Bound states of a tree with seven attractive vertices and two leads

The wires are AB, BC, CD, DE, DF of length 1; DG, FH of length 2. Half-infinite leads start at E and F. A continuous ψ has the energy ∫ψ′² + Σαψ(vertex)², with α = −3/2 at C, D, G and H; α = −1 at A, B and E; α = 0 at F. Count the levels λ = −κ² below the continuum, and bound them.

Bounds on λ and κ are rounded outwards (lower ones down, upper ones up), and for the supersolution κ coth κℓ is rounded down and κ/sinh κℓ up. Percentages and factors come from the printed bounds, and are rounded up.

For given vertex values, named after the vertices, the least energy is approached with ψ linear on the wires and nearly constant on the leads:

B² + C²/2 + 2D² + 3F²/2 − G² − H² − 2AB − 2BC − 2CD − 2DE − 2DF − DG − FH
= −(G + D/2)² − (H + F/2)² + (7/4)(F − 4D/7)² + (B − A − C)² − (A + C)² + (1/2)(C − 2D)² − (9/28)(D + 28E/9)² + (28/9)E².

With four negative squares, there are exactly four negative levels.

Cutting every wire at its midpoint lowers all levels, and forcing ψ = 0 at a vertex's neighbours raises the lowest. Either way, each attractive vertex is left at the centre of a star, whose κ solves one equation.

vertex | cut star | pinned star
A | κ[tanh(κ/2)] = 1, κ ≤ 1.544 | unbound: Σ1/ℓ = 1 ≥ 1
B | κ[2 tanh(κ/2)] = 1, κ ≤ 1.044 | unbound: Σ1/ℓ = 2 ≥ 1
C | κ[2 tanh(κ/2)] = 3/2, κ ≤ 1.307 | unbound: Σ1/ℓ = 2 ≥ 3/2
D | κ[3 tanh(κ/2) + tanh(κ)] = 3/2, κ ≤ 0.818 | unbound: Σ1/ℓ = 7/2 ≥ 3/2
E | κ[1 + tanh(κ/2)] = 1, κ ≤ 0.739 | unbound: Σ1/ℓ = 1 ≥ 1
G, H | κ[tanh(κ)] = 3/2, κ ≤ 1.622 | κ[coth(2κ)] = 3/2, κ ≥ 1.49

So −2.64 ≤ λ₁ ≤ −2.22.

For given vertex values, the least energy plus κ²∫ψ² is a quadratic form. Its matrix Q has the diagonal α + κ×(leads) + Σκ coth κℓ and the off-diagonals −κ/sinh κℓ. At κ = 1.5, (κ coth κℓ, κ/sinh κℓ) is (1.657, 0.705) for ℓ = 1; (1.507, 0.150) for ℓ = 2. Rounded down and applied to (3, 2, 3, 5, 2, 3, 108, 65), Q gives

A: 0.657×3 − 0.705×2 = 0.561
B: 2.314×2 − 0.705×(3 + 3) = 0.398
C: 1.814×3 − 0.705×(2 + 5) = 0.507
D: 4.978×5 − 0.705×(3 + 2 + 3) − 0.150×108 = 3.05
E: 2.157×2 − 0.705×5 = 0.789
F: 4.664×3 − 0.705×5 − 0.150×65 = 0.717
G: 0.007×108 − 0.150×5 = 0.006
H: 0.007×65 − 0.150×3 = 0.005

Such a positive vector with no negative row (a supersolution) makes Q positive semidefinite, so λ₁ ≥ −2.25. In general Q has one negative pivot for each level below −κ². Take the pivots from A to H.

At κ = 1.499 they are 0.656, 1.56, 1.49, 4.64, 2.05, 4.55, 0.0013, 0.0010, and at 1.498 the negative one is H's −0.0018, so −2.2471 ≤ λ₁ ≤ −2.2440.
At κ = 1.497 they are 0.655, 1.55, 1.49, 4.63, 2.04, 4.54, −0.00073, 0.00043, and at 1.496 the negative ones are G's −0.0017 and H's −0.0011, so −2.2411 ≤ λ₂ ≤ −2.2380.
At κ = 1.215 they are 0.450, 0.509, 0.171, 0.422, 0.185, −9.41, 0.144, −0.309, and at 1.214 the negative ones are E's −4.0, G's −0.16 and H's −0.27, so −1.4763 ≤ λ₃ ≤ −1.4737.
At κ = 0.574 they are 0.107, −7.13, 0.841, 1.46, 0.066, −3.95, −0.098, 0.029, and at 0.573 the negative ones are B's −7.2, F's −4.3, G's −0.12 and H's −0.15, so −0.3295 ≤ λ₄ ≤ −0.3283.

Against those upper bounds, κ² of the deepest cut stars overstates the binding energies by at most 18%, 18%, 62% and a factor of 5.3, and the supersolution, with κ set just above the numerical ground state's, overstates the first by at most 0.27%.

With R the inverse of the zero-energy form's matrix, changing one α by −1/Rᵥᵥ makes that form singular, and a level passes through zero.

vertex | α | Rᵥᵥ | the count becomes
A | −1 | 1 | 5 for α < −2
B | −1 | 0 | 4 for every α
C | −3/2 | 2 | 5 for α < −2
D | −3/2 | 0 | 4 for every α
E | −1 | 9/28 | 5 for α < −37/9 ≈ −4.11
F | 0 | 4/7 | 5 for α < −7/4
G | −3/2 | −1 | 3 for α ≥ −1/2
H | −3/2 | −6/7 | 3 for α ≥ −1/3